The order of the low levels of two electrons on charges 3/2, 3/2 and 1 (equilateral triangle, R = 1.25 bohr)

Two electrons move in the continuum around fixed point charges: X(1), X(2) and X(3) form an equilateral triangle of side R, where R = 1.25. In atomic units Ĥ = h₁ + h₂ + 1/r₁₂, with h = −∇²/2 − (3/2)/r_X(1) − (3/2)/r_X(2) − 1/r_X(3). Energies omit the Coulomb energy among the centres, 2·(3/2)/1.25 + (9/4)/1.25 = 4.2. The point group is C2v, with X(1) at (0, 0.63, −0.27), X(2) at (0, −0.63, −0.27) and X(3) at (0, 0, 0.81). Levels are numbered 1¹A₁, 2¹A₁, … in each sector. How much of their order can be proved?

Bounds are rounded outwards (lower ones down, upper ones up). Gaps come from the printed numbers.

The states of h below −0.37 are counted by the eigenvalues above 1 of its Birman–Schwinger kernel. Expanding that in 1518 Sturmians, with a bound on the rest, shows that eigenvalue number 31 is at most 0.951, so there are only 30: 13×a₁ + 7×b₂ + 7×b₁ + 3×a₂. Gaussian orbitals |i⟩ approximate those, and 4×a₁ + 2×b₂ + a₂ + 2×b₁ more allow for correlation. Bounds on their residuals prove h ≥ Σ eᵢ|i⟩⟨i| − 0.37(1 − P), where P projects on all 39. These are the main ones used below, with their radius about the centre of charge, their mean inverse distance from each kind of centre (which shows where they sit) and their e:

orbital | √⟨r²⟩ | ⟨1/r_X(1)⟩ | ⟨1/r_X(3)⟩ | e
1a₁ | 0.956 | 1.31 | 1.02 | −3.464
1b₂ | 1.34 | 1.18 | 0.71 | −2.166
2a₁ | 1.51 | 0.77 | 1.16 | −1.897
1b₁ | 1.78 | 0.67 | 0.64 | −1.557
3a₁ | 2.5 | 0.54 | 0.48 | −1.267
2b₂ | 2.8 | 0.49 | 0.47 | −0.954
4a₁ | 2.7 | 0.50 | 0.49 | −0.952

Without repulsion a configuration has its bare energy, the sum of its e. A state with an electron outside P is only known to lie above −3.464 − 0.37 = −3.834, a ceiling on every bound from these orbitals. Bazley's projection restores part of the repulsion: by Cauchy–Schwarz, 1/r₁₂ is at least the operator that is (Q r₁₂ Q)⁻¹ on a set Q of configurations and 0 elsewhere, so that replacement lowers every level. Here Q holds all 1521 products, and the true Ĥ in the same space gives upper bounds (36 s). Each gap is relative to the level's distance below the one-electron ion at −3.463.

level | leading configuration (uncertified) | its bare energy | lower | upper | gap
1¹A₁ | (1a₁)² 97% | −3.464 − 3.464 = −6.928 | −5.999 | −5.952 | 1.9%
1³B₂ | 1a₁ 1b₂ 98% | −3.464 − 2.166 = −5.630 | −5.004 | −4.991 | 0.85%
1³A₁ | 1a₁ 2a₁ 98% | −3.464 − 1.897 = −5.361 | −4.766 | −4.753 | 1.0%
1¹B₂ | 1a₁ 1b₂ 91% | −3.464 − 2.166 = −5.630 | −4.731 | −4.672 | 4.9%
2¹A₁ | 1a₁ 2a₁ 92% | −3.464 − 1.897 = −5.361 | −4.607 | −4.568 | 3.5%
1³B₁ | 1a₁ 1b₁ 96% | −3.464 − 1.557 = −5.021 | −4.474 | −4.463 | 1.1%
1¹B₁ | 1a₁ 1b₁ 90% | −3.464 − 1.557 = −5.021 | −4.394 | −4.369 | 2.8%
2³A₁ | 1a₁ 3a₁ 96% | −3.464 − 1.267 = −4.731 | −4.308 | −4.301 | 0.84%
3¹A₁ | 1a₁ 3a₁ 89% | −3.464 − 1.267 = −4.731 | −4.258 | −4.238 | 2.6%
2³B₂ | 1a₁ 2b₂ 72% | −3.464 − 0.954 = −4.418 | −4.049 | −4.037 | 2.1%
2¹B₂ | 1a₁ 2b₂ 80% | −3.464 − 0.954 = −4.418 | −4.029 | −4.007 | 4.0%
3³A₁ | 1a₁ 4a₁ 75% | −3.464 − 0.952 = −4.416 | −4.020 | −4.005 | 2.8%
4¹A₁ | 1a₁ 4a₁ 82% | −3.464 − 0.952 = −4.416 | −4.018 | −4.002 | 3.0%

The same calculation puts every other level at −3.989 or above, so exactly 7·1 + 6·3 = 25 states lie lower, counting each level's spin and spatial degeneracy. The proved order is 1¹A₁ < 1³B₂ < 1³A₁ < 1¹B₂ < 2¹A₁ < 1³B₁ < 1¹B₁ < 2³A₁ < 3¹A₁ < 2³B₂ < {2¹B₂, 3³A₁, 4¹A₁}, with overlapping enclosures in braces. Repulsion puts 1³A₁ below 1¹B₂, although 1a₁ 2a₁ starts 0.269 above 1a₁ 1b₂.

Separate Temple–Lehmann bounds with correlated Gaussians narrow 1¹A₁ to [−5.95699346, −5.95698805], 1³B₂ to [−4.9929650, −4.9929504] and 1³A₁ to [−4.7549396, −4.7548576].

Where one configuration makes up at least half of both a triplet and a singlet of the same symmetry, the best of these enclosures test Hund's rule. The means are those of the pure configuration in each spin:

configuration | levels | ⟨r₁₂⟩ | ⟨1/r₁₂⟩ | singlet − triplet | lower level
1a₁ 1b₂ | 1³B₂, 1¹B₂ | 1.75, 1.25 | 0.660, 1.08 | [0.2619504, 0.3209650] | triplet
1a₁ 2a₁ | 1³A₁, 2¹A₁ | 1.83, 1.48 | 0.631, 0.893 | [0.1478576, 0.1869396] | triplet
1a₁ 1b₁ | 1³B₁, 1¹B₁ | 1.99, 1.75 | 0.588, 0.741 | [0.069, 0.105] | triplet
1a₁ 3a₁ | 2³A₁, 3¹A₁ | 2.54, 2.48 | 0.456, 0.555 | [0.043, 0.070] | triplet
1a₁ 2b₂ | 2³B₂, 2¹B₂ | 2.82, 2.80 | 0.427, 0.470 | [0.008, 0.042] | triplet
1a₁ 4a₁ | 3³A₁, 4¹A₁ | 2.61, 2.59 | 0.459, 0.493 | [−0.013, 0.018] | undecided